Can H₈⁷⁺ as a piece of the simple cubic lattice hold together at any size?

Nuclei 1–8, each of charge 1, are fixed at (0,0,1), (0,1,1), (1,0,1), (1,1,0), (1,1,1), (1,2,1), (2,1,1) and (2,2,1), in units of a. An electron in ℝ³, at distances r₁, …, r₈ from them, has H = −½Δ − 1/r₁ − … − 1/r₈ in atomic units. Does its ground energy E(a), plus the nuclear repulsion, ever fall below hydrogen's −0.5? If the charges are multiplied by t, below which t* does some size fall under the scaled atom's −0.5t²?

Bounds are rounded outwards (lower ones down, upper ones up), with coefficients of −1/a² rounded up and sizes after "up to" rounded down. The gap comes from the printed bounds.

The point group C₂v makes the sites within {1,8} and {2,3,6,7} equivalent. The repulsion is u/a with u = 9/1 + 10/1.41 + 2/1.73 + 2/2 + 4/2.24 + 1/2.83, which with exact distances is between 20.3 and 20.4. So H₈⁷⁺ can be bound only where B = a(−0.5 − E) exceeds u.

Large a. For any vector field F, ‖∇ψ + Fψ‖² ≥ 0 shows that E is above the least value of W = potential + ½div F − ½F². Take F radial, of size Z(1 − r²/(0.5a)²), within 0.5a of each nucleus Z, and zero elsewhere. There the other charges Z′, at distances xa, attract by at most Φ/a + Gr/a², with Φ = Σ Z′/x and G = Σ Z′/(x(x − 0.5)). So W ≥ −Z²/2 − Φ/a − Gr/a² + (Z²r²/2 − 2Zr)/(0.5a)². Minimizing over r leaves −Z²/2 − Φ/a − (2 + 0.25G/Z)²/(0.5a²). Outside, W is harmonic, and it jumps up on leaving a sphere, so it is no lower. With exact distances and Φ and G rounded up, E is above the least of these:
site 1: Φ = 2/1 + 1/1.41 + 1/1.73 + 2/2.24 + 1/2.83 ≈ 4.54 and G = 2/(1×0.5) + 1/(1.41×0.914) + 1/(1.73×1.23) + 2/(2.24×1.74) + 1/(2.83×2.33) ≈ 5.91, giving −0.5 − 4.54/a − 24.2/a²;
site 2: Φ = 2/1 + 3/1.41 + 1/2 + 1/2.24 ≈ 5.07 and G = 2/(1×0.5) + 3/(1.41×0.914) + 1/(2×1.5) + 1/(2.24×1.74) ≈ 6.92, giving −0.5 − 5.07/a − 27.9/a²;
site 4: Φ = 1/1 + 4/1.41 + 2/1.73 ≈ 4.99 and G = 1/(1×0.5) + 4/(1.41×0.914) + 2/(1.73×1.23) ≈ 6.04, giving −0.5 − 4.99/a − 24.7/a²;
site 5: Φ = 5/1 + 2/1.41 ≈ 6.42 and G = 5/(1×0.5) + 2/(1.41×0.914) ≈ 11.55, giving −0.5 − 6.42/a − 47.8/a².

Small a. E rises with a (Lieb–Simon) from the united atom's −32, so B ≤ u up to a = 20.3/31.5 ≥ 0.64. Birman–Schwinger floors carry that on. They keep 2 shells of Sturmians a site, and overstate the attraction by giving all later shells the next one's strength, 1/3:
E(0.64) ≥ −9.32 covers a ≤ 20.3/8.82, so up to 2.3.
E(2.3) ≥ −5.59 covers a ≤ 20.3/5.09, so up to 3.9.
From 3.9 on, the large-a formula gives B ≤ 18.7 ≤ 20.3. So no size of this H₈⁷⁺ is bound. With 1 shell the steps only get to 2. It takes 2 steps with 2 shells (30 ms) and 2 steps with 3 shells (40 ms).

Charges times t, at size a/t, have t² times the energy and t³ times the repulsion, so t* = sup B/u. (Below it the cluster beats one atom and bare nuclei, though it may still break up in other ways.) The floors below use 10 shells, or where starred Neumann bracketing with a sphere around each nucleus. Between rows E rises, and a²E lies above its chord, being a minimum of functions linear in a. That gives a ceiling on B throughout the stretch from the row before. The last column, from Gaussians, is uncertified.
a | E ≥ | B ≤ | B ≤, throughout | B ≈
0.5 | −10.68 | 5.09 | 5.34 | 5.09
1 | −6.457 | 5.96 | 5.96 | 5.95
1.5 | −4.690 | 6.29 | 6.29 | 6.28
2 | −3.714 | 6.43 | 6.43 | 6.42
2.5 | −3.095 | 6.49 | 6.49 | 6.47
3 | −2.671 | 6.52 | 6.52 | 6.49
4 | −2.134 | 6.54 | 6.57 | 6.47
5 | −1.821 | 6.61 | 6.62 | 6.44
6 | −1.628 | 6.77 | 6.77 | 6.43
8 | −1.432 | 7.46 | 7.46 | 6.42
10 | −1.362 | 8.62 | 8.62 | 6.42
12 | −1.309* | 9.71 | 9.71 | 6.42
15 | −1.101* | 9.02 | 9.71 | 6.41
Beyond 15, the large-a formula gives B ≤ 9.61. At a = 2.5 a Sturmian trial function has E ≤ −3.079, so B reaches 6.44. The ceiling 9.71 comes from 12 ≤ a ≤ 15, where B is really about 6.41, so most of the slack there is in the floors. So 6.44/20.4 ≤ t* ≤ 9.71/20.3, or t* is in [0.315, 0.479], a gap of 52% of the lower end.